A donor with mass ratio 5 in a cavity of radius 2.5, odd in z: a lower bound from the local energy, built term by term

An electron moves at distance r from a charge 1 fixed at the origin, and at distance ρ from the z axis. Its mass is 5 along z and 1 across, so throughout, the z terms of ∇² and of products of gradients are divided by 5. A hard wall confines it to r ≤ 2.5. E is the lowest level with angular momentum 0 about the z axis that is odd in z. In the crystal's effective atomic units
  H = −∇²/2 + V, with V = −1/r.
A large variational calculation gives E ≈ −0.041562 (computed). The task is to prove a lower bound without a basis set.

The configurations are 0 ≤ ρ ≤ r ≤ 2.5. The lowest state is unique and has no nodes beyond those that its symmetry forces, so it is χ times a function of r and ρ, where χ = z. As ∇²χ = 0, ∇²(χf) = χΔf, where Δf = ∇²f + 2∇χ·∇f/χ. Then
  |∇r|² = 1/5 + 4ρ²/(5r²), |∇ρ|² = 1, ∇r·∇ρ = ρ/r, Δr = 12/(5r) − 4ρ²/(5r³), Δρ = 1/ρ.

The local energy of φ = χ exp(−S) is
  W = Hφ/φ = V + ΔS/2 − |∇S|²/2.
For any state ψ of this form, integration by parts gives ⟨ψ|H − W|ψ⟩ = ∫|∇ψ − ψ∇φ/φ|²/2 ≥ 0, so E ≥ inf W (Barta's inequality). Here S must be finite inside the region. It may have cusps, but no kink across a surface, which would add a delta function to W. W is concave in the coefficients of S, so optimizing them is a convex problem with one constraint for each configuration, and only a few constraints are active. Adding a multiple of f to S changes W at the rate Δf/2 − ∇S·∇f. It can raise the best bound by at most its coefficient times the sum of these rates, weighted by the active constraints' Lagrange multipliers. Limits are for ε → 0⁺. Where W diverges, the constraint is that its leading coefficient is not negative, and the rates are those of that coefficient. The rates use the printed coefficients. Multipliers and optimized values are only computed. The multipliers add up to 1, apart from those where W diverges, and negligible ones are left out. “Proved” means that W ≥ the bound, with its denominators cleared, was verified rigorously for all configurations by Bernstein subdivision. Proved bounds are rounded down, and the gaps and their percentages come from the bounds and E as printed.

Start with S = αr + β ln(6.25 − r²), for which
  W = (6α − 5)/(5r) − 2αρ²/(5r³) − 13β/(5(6.25 − r²)) − 2βr²/(5(6.25 − r²)²) − 8βρ²/(5(6.25 − r²)²) − (α − 2βr/(6.25 − r²))²/10 − 2ρ²(α − 2βr/(6.25 − r²))²/(5r²).
With β = 0 and α = 1.25, E ≥ −0.79 is proved, which leaves a gap of 0.75 to the computed E.
At the optimum, the active constraints are:
  (1) r = 1.6, ρ = 1.6 (perpendicular to the axis): multiplier 0.998
  (2) r = 2.2, ρ = 2.2 (perpendicular to the axis): multiplier 0.002
  (3) r = ε, ρ = ε (at the origin, perpendicular to the axis): εW → 4α/5 − 1, multiplier 0.92
Constraint (1) lies on r = ρ, where
  W = (4α − 5)/(5ρ) − 52β/(5(25 − 4ρ²)) − 32βρ²/(25 − 4ρ²)² − (α − 8βρ/(25 − 4ρ²))²/2.

Each new term comes from a scan of simple ones, with constants sized from the variational wave function. Every candidate in turn is added, with all the coefficients roughly optimized, and one is picked by how much of the gap it closes, with a penalty for a long Δf. The other candidates shown are sampled afterwards, favouring those that gain, but leaving out any that beat it or nearly tie. Pairs of the candidates shown are tried too, though some may be skipped. A pair is kept only if it looks clearly better than those tried that include the term picked and have no tiny coefficient. The search also tries dropping a term that it added earlier, or changing any constant in it. These tries are reported only when they are adopted.

Round 1. About 70 candidates are tried for a term γf, including these:
  f = ρ²/(3 + r)², Δf = 4/(3 + r)² − 64ρ²/(5r(3 + r)³) + 8ρ⁴/(5r³(3 + r)³) + 24ρ⁴/(5r²(3 + r)⁴) + 6ρ²/(5(3 + r)⁴).
  f = ρ⁴/(0.5 + r²), Δf = 16ρ²/(0.5 + r²) − 106ρ⁴/(5(0.5 + r²)²) + 8r²ρ⁴/(5(0.5 + r²)³) + 32ρ⁶/(5(0.5 + r²)³).
  f = ln(0.3 + ρ), Δf = 1/(ρ(0.3 + ρ)) − 1/(0.3 + ρ)². It makes εW → 5γ/3 at r = 0.5, ρ = ε, so γ ≥ 0.
  f = r², Δf = 26/5.
  f = r²/(2 + r²), Δf = 4(26 + 9r² − 16ρ²)/(5(2 + r²)³).
  f = r²/(5 + r²), Δf = 2(65 + 9r² − 16ρ²)/(5 + r²)³.
  f = ρ²/(0.5 + r), Δf = 4/(0.5 + r) − 32ρ²/(5r(0.5 + r)²) + 4ρ⁴/(5r³(0.5 + r)²) + 8ρ⁴/(5r²(0.5 + r)³) + 2ρ²/(5(0.5 + r)³).
With all the coefficients optimized again:
  f | rates at (1), (2), (3) | weighted sum | best γ | bound
  ρ²/(3 + r)² | −0.10, −0.11, 0 | −0.10 | −14 | −0.46
  ρ⁴/(0.5 + r²) | −2.3, −3.9, 0 | −2.3 | −0.12 | −0.68
  ln(0.3 + ρ) | −0.63, −0.49, 1.7 | 0.93 | no gain (meaning under about 1% of what is left to gain)
  r² | −1.4, −2.9, 0 | −1.4 | −0.12 | −0.72
  r²/(2 + r²) | −0.35, −0.24, 0 | −0.35 | −0.064 | −0.77
  r²/(5 + r²) | −0.24, −0.25, 0 | −0.24 | −0.30 | −0.75
  ρ²/(0.5 + r) | −0.97, −1.1, 0 | −0.97 | −1.1 | −0.30
Keep ρ²/(0.5 + r), so that S = αr + β ln(6.25 − r²) + γρ²/(0.5 + r).
With γ = −1.08, β = −0.8 and α = 1.88, E ≥ −0.31 is proved, which leaves a gap of 0.27.
At the optimum, the active constraints are:
  (1) r = 1.4, ρ = 0 (along the axis): multiplier 0.37
  (2) r = 0.38, ρ = 0.38 (perpendicular to the axis): multiplier 0.34
  (3) r = 1.89, ρ = 1.89 (perpendicular to the axis): multiplier 0.29
Constraint (1) lies on ρ = 0, where
  W = (6α − 5)/(5r) + 2γ/(0.5 + r) − 52β/(5(25 − 4r²)) − 32βr²/(5(25 − 4r²)²) − (α − 8βr/(25 − 4r²))²/10.

Round 2. About 70 candidates are tried for a term δf, including these:
  f = ln(0.5 + r²), Δf = 26/(5(0.5 + r²)) − 4r²/(5(0.5 + r²)²) − 16ρ²/(5(0.5 + r²)²).
  f = ρ²/(3 + ρ²), Δf = −12(ρ² − 3)/(3 + ρ²)³.
  f = ρ³/(0.5 + r)², Δf = 9ρ/(0.5 + r)² − 84ρ³/(5r(0.5 + r)³) + 8ρ⁵/(5r³(0.5 + r)³) + 24ρ⁵/(5r²(0.5 + r)⁴) + 6ρ³/(5(0.5 + r)⁴).
  f = ρ⁶/r⁵, Δf = 36ρ⁴/r⁵ − 66ρ⁶/r⁷ + 28ρ⁸/r⁹.
With all the coefficients optimized again:
  f | rates at (1), (2), (3) | weighted sum | best δ | bound
  ln(0.5 + r²) | 0.38, 1.9, −1.6 | 0.32 | 0.21 | −0.256
  ρ²/(3 + ρ²) | 0.67, 0.26, −0.53 | 0.18 | 1.1 | −0.171
  ρ³/(0.5 + r)² | 0, 0.38, −1.6 | −0.33 | −0.39 | −0.243
  ρ⁶/r⁵ | 0, −3.9, −2.5 | −2.1 | −0.11 | −0.142
Keep ρ⁶/r⁵, so that S = αr + β ln(6.25 − r²) + γρ²/(0.5 + r) + δρ⁶/r⁵.
With δ = −0.11, γ = −0.88, β = −0.8 and α = 1.73, E ≥ −0.147 is proved, which leaves a gap of 0.11.
At the optimum, the active constraints are:
  (1) r = 0.71, ρ = 0.54 (at 50° to the axis): multiplier 0.52
  (2) r = 1.92, ρ = 1.92 (perpendicular to the axis): multiplier 0.26
  (3) r = 1.35, ρ = 0 (along the axis): multiplier 0.22

Round 3. About 60 candidates are tried for a term ηf, including these:
  f = ln(3 + ρ), Δf = 1/(ρ(3 + ρ)) − 1/(3 + ρ)². It makes εW → η/6 at r = 0.5, ρ = ε, so η ≥ 0.
  f = ρ²/(3 + ρ²).
  f = ρ⁴/r, Δf = 16ρ²/r − 10ρ⁴/r³ + 12ρ⁶/(5r⁵).
  f = rρ², Δf = 4r + 32ρ²/(5r) − 4ρ⁴/(5r³).
  f = r².
With all the coefficients optimized again:
  f | rates at (1), (2), (3) | weighted sum | best η | bound
  ln(3 + ρ) | 0.016, −0.37, +∞ | +∞ | 0.096 | −0.136
  ρ²/(3 + ρ²) | 0.24, −0.52, 0.67 | 0.14 | 0.57 | −0.092
  ρ⁴/r | 1.7, −14, 0 | −2.8 | −0.017 | −0.102
  rρ² | 1.9, −13, 2.7 | −1.8 | −0.017 | −0.116
  r² | 1.55, −4.99, 1.40 | −0.18 | −0.070 | −0.132
Keep ρ²/(3 + ρ²), so that S = αr + β ln(6.25 − r²) + γρ²/(0.5 + r) + δρ⁶/r⁵ + ηρ²/(3 + ρ²).
With η = 0.6, δ = −0.07, γ = −1.18, β = −0.99 and α = 1.66, E ≥ −0.095 is proved, which leaves a gap of 0.053.

So far, S = 1.66r − 0.99 ln(6.25 − r²) − 1.18ρ²/(0.5 + r) − 0.07ρ⁶/r⁵ + 0.6ρ²/(3 + ρ²)
gives E ≥ −0.095. The gap is 7.1% of the first one. Optimized, all the terms give −0.092, and leaving out one that was added earlier would give:
  without ρ²/(0.5 + r): −0.36
  without ρ⁶/r⁵: −0.171

The search went further. Those steps are left out, as each gained little or was not proved, but they did lead to a better bound. The best one proved is E ≥ −0.091, which leaves a gap of 0.049, and comes from
  S = 1.659r − 0.999 ln(6.25 − r²) − 1.08ρ²/(0.5 + r) − 0.073ρ⁶/r⁵ + 0.4ρ²/(3 + ρ²) − 0.02ρ⁴/(5 + r²).